Contact forces on a line: energy bounds for AAB, AAC and AABC with masses 2 : 3 : 4

Particles on a continuous line, at zero total momentum, have H = Σpᵢ²/2mᵢ − Σgᵢⱼ δ(xᵢ − xⱼ), with ħ = 1, masses m_A = 2, m_B = 3 and m_C = 4, and couplings g_AA = 0, g_AB = 2, g_AC = 3 and g_BC = 4. Like particles are bosons. Bound the bottom E of the spectrum of AAB, AAC and AABC, and test its stability.

Bounds given as decimals are rounded outwards (lower ones down, upper ones up), and decimal values of ε down. Percentages come from the printed numbers.

Pairs. If the kinetic energy is shared out as Σaᵢⱼpᵢⱼ², with pᵢⱼ conjugate to xᵢ − xⱼ, each attractive pair contributes at least −g²/4a. With μ the reduced mass, the naive a = 1/[2μ(N − 1)], for N particles, drops the pairs' overall motion, and Hall and Post's a = (mᵢ + mⱼ)/(2μΣm) does not. Their optimized version also mixes spectators' momenta into each pᵢⱼ (particles are numbered alphabetically). Percentages are gaps to the best upper bound, relative to its size.
For AAB, the attractive pairs AB get a = 5/24 and E ≥ 2 × (−24/5) = −48/5 (96%), or a = 25/84 and E ≥ 2 × (−84/25) = −168/25 (37%). With p₁₃ = (p₁ − p₃)/2 − (30/103)p₂, the shares can be a = 0.39925, rounded down, and E ≥ −5.010 (2.1%).
For AAC, the attractive pairs AC get a = 3/16 and E ≥ 2 × (−12) = −24 (97%), or a = 9/32 and E ≥ 2 × (−8) = −16 (31%). With p₁₃ = (p₁ − p₃)/2 − (21/64)p₂, the shares can be a = 0.36408, rounded down, and E ≥ −12.36 (1.5%).
For AABC, the attractive pairs AB, AC and BC get a = (5/36, 1/8, 7/72) and E ≥ 2 × (−36/5) + 2 × (−18) − 288/7 = −3204/35 (119%), or a = (25/132, 9/44, 49/264) and E ≥ 2 × (−132/25) + 2 × (−11) − 1056/49 ≥ −54.12 (29%). With p₁₃ = (p₁ − p₃)/2 − (11/48)p₂ − (49/240)p₄, p₁₄ = (p₁ − p₄)/2 − (67/216)p₂ − (61/216)p₃ and p₃₄ = (p₃ − p₄)/2 − (6/59)(p₁ + p₂), the shares can be a = (0.16759, 0.24498, 0.23913), rounded down, and E ≥ −47.04 (13%).

Orderings. Cut space into the orderings of the particles, and split each contact's g into shares y and y′ for the two orderings that meet there. In one ordering, give the particles numbers u that step up by y from left to right. Completing the squares |∂ᵢΨ + 2mᵢuᵢΨ|², with Σmu shifted to 0, absorbs those shares and leaves the energy ε = −2[Σmu² − (Σmu)²/Σm], so E ≥ min ε. One choice is y = g/2. Another is Barta's, 2mᵢuᵢ = −∂ᵢ ln ψ for ψ = exp(−Σκᵢⱼ|xᵢ − xⱼ|) with κ = μg, and then ε is ψ's local energy. Mirror images are counted together.
For AAB, κ = 0 (AA) and 12/5 (AB).
ordering | ε for y = g/2 | 2mu from ψ | its ε
AAB | −24/7 | −12/5, −12/5, 24/5 | −168/25
ABA | −8 | −12/5, 0, 12/5 | −72/25
Halving is limited by ABA, where u = (0, 1, 2) and E ≥ −2[11 − 7²/7] = −8 (63%). Barta's choice is limited by AAB, and gives E ≥ −168/25 (37%).
For AAC, κ = 0 (AA) and 4 (AC).
ordering | ε for y = g/2 | 2mu from ψ | its ε
AAC | −9 | −4, −4, 8 | −16
ACA | −18 | −4, 0, 4 | −8
Halving is limited by ACA, where u = (0, 3/2, 3) and E ≥ −2[27 − 12²/8] = −18 (48%). Barta's choice is limited by AAC, and gives E ≥ −16 (31%).
For AABC, κ = 0 (AA), 12/5 (AB), 4 (AC) and 48/7 (BC).
ordering | ε for y = g/2 | 2mu from ψ | its ε
AABC | −408/11 | −32/5, −32/5, −72/35, 104/7 | −48.78
AACB | −42 | −32/5, −32/5, 8/7, 408/35 | −43.30
ABAC | −438/11 | −32/5, −48/7, −8/5, 104/7 | −46.31
ABCA | −597/11 | −32/5, −48/7, 48/7, 32/5 | −34.20
ACAB | −498/11 | −32/5, −48/7, 8/5, 408/35 | −39.41
BAAC | −246/11 | −408/35, −8/5, −8/5, 104/7 | −1288/25
Halving is limited by ABCA, where u = (0, 1, 3, 9/2) and E ≥ −2[159/2 − 24²/11] = −597/11 (30%). Barta's choice is limited by BAAC, and gives E ≥ −1288/25 (23%).

Best shares. Maximizing min ε, with y + y′ ≥ g at each contact, is a convex problem, whose solution is rounded here. The last column compares its multipliers with the orderings' probabilities in the best one-term trial state, each rounded so that they add up to 1. For AAB:
ordering | y | ε | probability
AAB | 0, 1.21 | −5.020 | 0.604 / 0.545
ABA | 0.79, 0.79 | −4.993 | 0.396 / 0.455
So E ≥ −5.020, and with six decimals in y, E ≥ −5.010 (2.1%, 0.05 s).
For AAC:
ordering | y | ε | probability
AAC | 0, 1.76 | −12.40 | 0.586 / 0.531
ACA | 1.24, 1.24 | −12.31 | 0.414 / 0.469
So E ≥ −12.40, and with six decimals in y, E ≥ −12.36 (1.5%, 0.01 s).
For AABC:
ordering | y | ε | probability
AABC | 0, 1.114, 2.086 | −42.00 | 0.159 / 0.151
AACB | 0, 1.583, 1.914 | −41.97 | 0.187 / 0.177
ABAC | 0.582, 0.886, 1.918 | −41.98 | 0.143 / 0.141
ABCA | 0.675, 2, 1.082 | −41.97 | 0.257 / 0.286
ACAB | 0.983, 1.417, 1.325 | −41.98 | 0.165 / 0.164
BAAC | 1.418, 0, 2.017 | −41.97 | 0.089 / 0.081
So E ≥ −42.00, and with six decimals in y, E ≥ −41.98 (0.41%, 0.03 s).

Upper bounds. The state exp(−Σ c × gap between neighbours) is continuous if each rate c depends only on the two groups that the gap separates, and an ordering then has weight Π1/c, as does its mirror image.
For AAB, ψ has c = 12/5 (A|AB) and 24/5 (B|AA), and the weighted mean of its ε gives E ≤ −24/5. Rates (2.7, 4.5) give −4.884, and a sum of six such terms gives −4.908 (0.3 s).
For AAC, ψ has c = 4 (A|AC) and 8 (C|AA), and the weighted mean of its ε gives E ≤ −12. Rates (4.3, 7.6) give −12.13, and a sum of six such terms gives −12.18 (0.3 s).
For AABC, ψ has c = 32/5 (A|ABC), 408/35 (B|AAC), 104/7 (C|AAB), 64/5 (AA|BC) and 464/35 (AB|AC), and the weighted mean of its unrounded ε gives E ≤ −41.57. Rates (6.9, 12, 14, 13, 14) give −41.66, and a sum of six such terms gives −41.81 (3.0 s).

Result. The same method bounds the fragments, whose energies are the break-up thresholds. For AAB, −5.010 ≤ E ≤ −4.908. The thresholds obey E(AB) ≥ −12/5 and E(AA) ≥ 0, so AAB is stable by at least 2.5. For AAC, −12.36 ≤ E ≤ −12.18. The thresholds obey E(AC) ≥ −6 and E(AA) ≥ 0, so AAC is stable by at least 6.1. For AABC, −41.98 ≤ E ≤ −41.81. The thresholds obey E(ABC) ≥ −27.53, E(BC) + E(AA) ≥ −13.72, E(AAC) ≥ −12.36 and E(AC) + E(AB) ≥ −8.40, and the rest are no lower than the last, so AABC is stable by at least 14.